Bounds on ground-state correlations in the Hubbard model with exchange on the simple hexagonal lattice at n = 1

Spin-½ electrons move on an infinite three-dimensional lattice. The bond vectors, in the lattice basis, are of two types:
  α: (1,0,0), (0,1,0), (1,1,0)
  β (between layers): (0,0,1)
Each site has eight bonds.

  H = Σ_bonds [−t T_ij + J S_i·S_j] + Σ_sites U d_i,

with T_ij = Σ_σ (c†_iσ c_jσ + h.c.), n_i = n_i↑ + n_i↓, d_i = n_i↑ n_i↓ and S_i the spin at i. Here t = 1, J = −1 and U = 4. There is n = 1 electron per site, and e is the ground-state energy per site. What can be proved about ⟨d(000)⟩ and ⟨T(000,010)⟩ and about other local means, in any ground state averaged over the translations and point symmetries of H? Sites are named by position, so 100 is the site at (1,0,0).

Bounds and proved ranges are rounded outwards (lower ends down, upper ends up), and a tiny safety margin can shift even round values. Percentages and ratios come from the printed numbers.

Averaging also over spin rotations changes none of the means bounded here. The state's expectation values (moments) have the given density, and obey four more kinds of constraint. Minimizing and maximizing a mean over all symmetric moments that do so is a semidefinite program, whose dual certifies the range.

Positivity: ⟨O†O⟩ ≥ 0 for every O on one bond, and for all linear combinations of the following. Operators are taken from windows: those of radius 0 and 1, counted in bonds, around the sites 000 001 010 011 110 111 hold 6 and 30 sites. The largest supplies c_i; b_i. That of radius 0 supplies S_i; {n_i, n_i²}; c_i c_i; c†_i c_j; c_i c_j; ñ_i c_j; S_i c_j; c†_i c_j c_j; S_i S_j; S_i c_l; ñ_i c_l; S_i b_j. Here a pair i, j is a bond; l is two bonds from i; ñ_i = n_i − 1; b_iσ = (2n_i,−σ − 1)c_iσ. Adjoints and all spin components are included. Positivity is also imposed for all O on the sites 000 001 010 011. These involve 752 moments and give e ≥ −1.794.

Energy: a ground state lies below every trial state. Uncorrelated sites, filled at random so as to minimize just the on-site terms, have energy 0. A Hartree–Fock state (local spins up to 0.31, a net spin of 0.31 per site) gives e ≤ −1.254. Separate rods holding 5/8 of the bonds, in matrix-product states of bond dimension 50, give e ≤ −0.760. So the moments' energy is held below −1.254.

Stationarity: ⟨[H, O]⟩ = 0 for every number-conserving O. A search among O of low degree gave three independent equations with no new moments, raising the bound to −1.793.

Stability: the state is a ground state of H − μN for some chemical potential μ, so ⟨O†[H − μN, O]⟩ ≥ 0. This is imposed for linear combinations of one-site operators from the window of radius 0. Since μ is unknown, they have to conserve N. For Hermitian O it is the sum rule ⟨[O, [H, O]]⟩ ≥ 0, and with X_ij = Σ_σ (c†_iσ c_jσ + h.c.) n_i,−σ:
  O = n(000) gives 2⟨T(000,001)⟩ + 6⟨T(000,010)⟩ ≥ 0;
  O = d(000) gives 2⟨X(000,001)⟩ + 6⟨X(000,010)⟩ ≥ 0;
  O = Sᶻ(000) gives 0.5⟨T(000,001)⟩ + (4/3)⟨S(000)·S(001)⟩ + 1.5⟨T(000,010)⟩ + 4⟨S(000)·S(010)⟩ ≥ 0.

The table has the proved ranges as constraints are added, and then as some are weakened again.
constraints | ⟨d(000)⟩ | ⟨T(000,010)⟩ | seconds
single bonds and energy | 0.009 to 0.478 | 0.005 to 2.000 | <0.1
positivity and energy | 0.026 to 0.305 | 0.120 to 0.723 | 15
+ stationarity | 0.027 to 0.293 | 0.120 to 0.723 | 15
+ stability | 0.027 to 0.293 | 0.120 to 0.723 | 13
no energy ceiling | 0.000 to 0.501 | −0.186 to 0.727 | 13
no energy ceiling and no stability | 0.000 to 0.501 | −0.727 to 0.727 | 13
For ⟨d(000)⟩, stationarity narrows the range by 4.7%. With no ceiling it is 1.9 times as wide. For ⟨T(000,010)⟩, stationarity leaves the range as it is. With no ceiling it is 1.5 times as wide, and there stability cuts 37% of the range.

With all constraints, and P_ij = c†_i↑ c†_i↓ c_j↓ c_j↑ + h.c., the proved ranges are these, beside uncertified values.
mean | bonds apart | proved range | best trial state
⟨d(000)⟩ | 0 | 0.027 to 0.293 | 0.156
⟨T(000,010)⟩ | 1 | 0.120 to 0.723 | 0.381
⟨T(000,001)⟩ | 1 | −0.203 to 1.159 | 0.418
⟨T(000,011)⟩ | 2 | −0.345 to 0.260 | −0.043
⟨S(000)·S(001)⟩ | 1 | −0.356 to 0.222 | 0.078
⟨S(000)·S(010)⟩ | 1 | −0.148 to 0.212 | 0.081
⟨S(000)·S(011)⟩ | 2 | −0.362 to 0.220 | 0.094
⟨n(000) n(001)⟩ | 1 | 0.661 to 1.279 | 0.975
⟨n(000) n(010)⟩ | 1 | 0.791 to 1.214 | 0.980
⟨n(000) n(011)⟩ | 2 | 0.731 to 1.254 | 0.997
⟨P(000,001)⟩ | 1 | −0.244 to 0.300 | 0.019
⟨P(000,010)⟩ | 1 | −0.125 to 0.236 | 0.017

The sign of the spin correlation is left open for ⟨S(000)·S(001)⟩, ⟨S(000)·S(010)⟩ and ⟨S(000)·S(011)⟩. The energy itself is known to 43% of the 1.254 gained over the uncorrelated sites: −1.793 ≤ e ≤ −1.254.